Which solvable potential comes closest to a sum of two powers?

In the continuum in three dimensions, H = −∇² + V(r) (ħ = 1, mass ½), with V(r) = r² + 0.2r^(3/2). With n radial nodes, bound the levels (n = 1, ℓ = 2), (n = 2, ℓ = 1), (n = 0, ℓ = 4) and (n = 3, ℓ = 0) by pointwise comparison with solvable potentials. Errors, in brackets, are relative to the kinetic energy.

Bounds are rounded outwards (lower ones down, upper ones up). Errors and the gap come from the printed numbers.

Let U be V plus the centrifugal term. If U − W ≥ c everywhere, min–max puts each level above c plus W's level, and U − W ≤ c puts it below. Each c is proved in interval arithmetic, for rounded parameters. Only some of the forms tried are listed. On each side the last is the best, leaving aside any that barely improves on a simpler one. Errors are measured from the middle of the node count's interval.

For n = 1, ℓ = 2, U = r² + 0.2r^(3/2) + 6/r², and a validated node count gives 11.67396 < E < 11.67397, with a kinetic energy near 5.75.
- The pseudoharmonic form, W = s(s − 1)/r² + b²r², has the level b(4n + 2s + 1). With s = 2.86 and b = 1: W = 5.3196/r² + r² and U − W ≥ 0.669, tightest at r ≈ 1.5. Adding 1·10.72 ≈ 10.720 gives E ≥ 11.38 (5.1%).
- The Pöschl–Teller form, W = α²s(s − 1)/sinh²(αr) − α²b(b + 1) sech²(αr), has the level −α²(b − s − 2n)² if b > s + 2n. With α = 0.052, s = 2.99 and b = 391: W = 0.0160890704/sinh²(0.052r) − 414.447488 sech²(0.052r) and U − W ≥ 414.57272, tightest at r ≈ 2.9. Adding −(0.052·386.01)² ≈ −402.90606 gives E ≥ 11.6666 (0.13%).
- Oscillator, with s = 3 and b = 1.05: W = 6/r² + 1.1025r² and U − W ≤ 0.1568, tightest at r ≈ 2.1. Adding 1.05·11 ≈ 11.5500 gives E ≤ 11.707 (0.57%).
- From above, the search found no gain from moving s away from 3 in the oscillator form.
The gap is 0.70%. This is how far the two best curves lie from U:
r | 0.73 | 1.1 | 2.4 | 3 | 3.5
probability inside r | 2% | 14% | 51% | 87% | 98%
Pöschl–Teller, below | 0.0348 | 0.0091 | 0.0038 | 0.0003 | 0.0132
oscillator, above | 0.0867 | 0.0501 | 0.0036 | 0.0401 | 0.1028

For n = 2, ℓ = 1, U = r² + 0.2r^(3/2) + 2/r², and a validated node count gives 13.7542 < E < 13.7543, with a kinetic energy near 6.78.
- Oscillator, with s = 2 and b = 1: W = 2/r² + r² and U − W ≥ 0, tightest at r = 0. Adding 1·13 ≈ 13.000 gives E ≥ 13.00 (11%).
- Pseudoharmonic, with s = 1.91 and b = 1: W = 1.7381/r² + r² and U − W ≥ 0.444, tightest at r ≈ 1.2. Adding 1·12.82 ≈ 12.820 gives E ≥ 13.26 (7.3%).
- Pöschl–Teller, with α = 0.052, s = 1.99 and b = 391: W = 0.0053271504/sinh²(0.052r) − 414.447488 sech²(0.052r) and U − W ≥ 414.5603, tightest at r ≈ 0.95. Adding −(0.052·385.01)² ≈ −400.8212 gives E ≥ 13.739 (0.22%).
- Oscillator, with s = 2 and b = 1.05: W = 2/r² + 1.1025r² and U − W ≤ 0.1568, tightest at r ≈ 2.1. Adding 1.05·13 ≈ 13.6500 gives E ≤ 13.807 (0.78%).

For n = 0, ℓ = 4, U = r² + 0.2r^(3/2) + 20/r², and a validated node count gives 11.69400 < E < 11.69401, with a kinetic energy near 5.76.
- Pseudoharmonic, with s = 4.79 and b = 1: W = 18.1541/r² + r² and U − W ≥ 1.0262, tightest at r ≈ 2.0. Adding 1·10.58 ≈ 10.5800 gives E ≥ 11.606 (1.5%).
- Pöschl–Teller, with α = 0.044, s = 4.99 and b = 544: W = 0.0385459536/sinh²(0.044r) − 573.98528 sech²(0.044r) and U − W ≥ 574.16114, tightest at r ≈ 3.1. Adding −(0.044·539.01)² ≈ −562.46953 gives E ≥ 11.6916 (0.042%).
- Oscillator, with s = 5 and b = 1.05: W = 20/r² + 1.1025r² and U − W ≤ 0.1568, tightest at r ≈ 2.1. Adding 1.05·11 ≈ 11.5500 gives E ≤ 11.707 (0.23%).

For n = 3, ℓ = 0, U = r² + 0.2r^(3/2), and a validated node count gives 15.8353 < E < 15.8354, with a kinetic energy near 7.81.
- Oscillator, with s = 1 and b = 1: W = r² and U − W ≥ 0, tightest at r = 0. Adding 1·15 ≈ 15.000 gives E ≥ 15.00 (11%).
- Pseudoharmonic, with s = 0.96 and b = 1: W = −0.0384/r² + r² and U − W ≥ 0.195, tightest at r ≈ 0.68. Adding 1·14.92 ≈ 14.920 gives E ≥ 15.11 (9.3%).
- Pöschl–Teller, with α = 0.055, s = 0.99 and b = 351: W = −0.0000299475/sinh²(0.055r) − 373.7448 sech²(0.055r) and U − W ≥ 373.788, tightest at r ≈ 3.3. Adding −(0.055·344.01)² ≈ −357.9872 gives E ≥ 15.800 (0.45%).
- Oscillator, with s = 1 and b = 1.05: W = 1.1025r² and U − W ≤ 0.1568, tightest at r ≈ 2.1. Adding 1.05·15 ≈ 15.7500 gives E ≤ 15.907 (0.92%).

By these comparisons, the step from (n = 1, ℓ = 2) up to (n = 0, ℓ = 4) is between −0.016 and 0.041, which leaves their order open.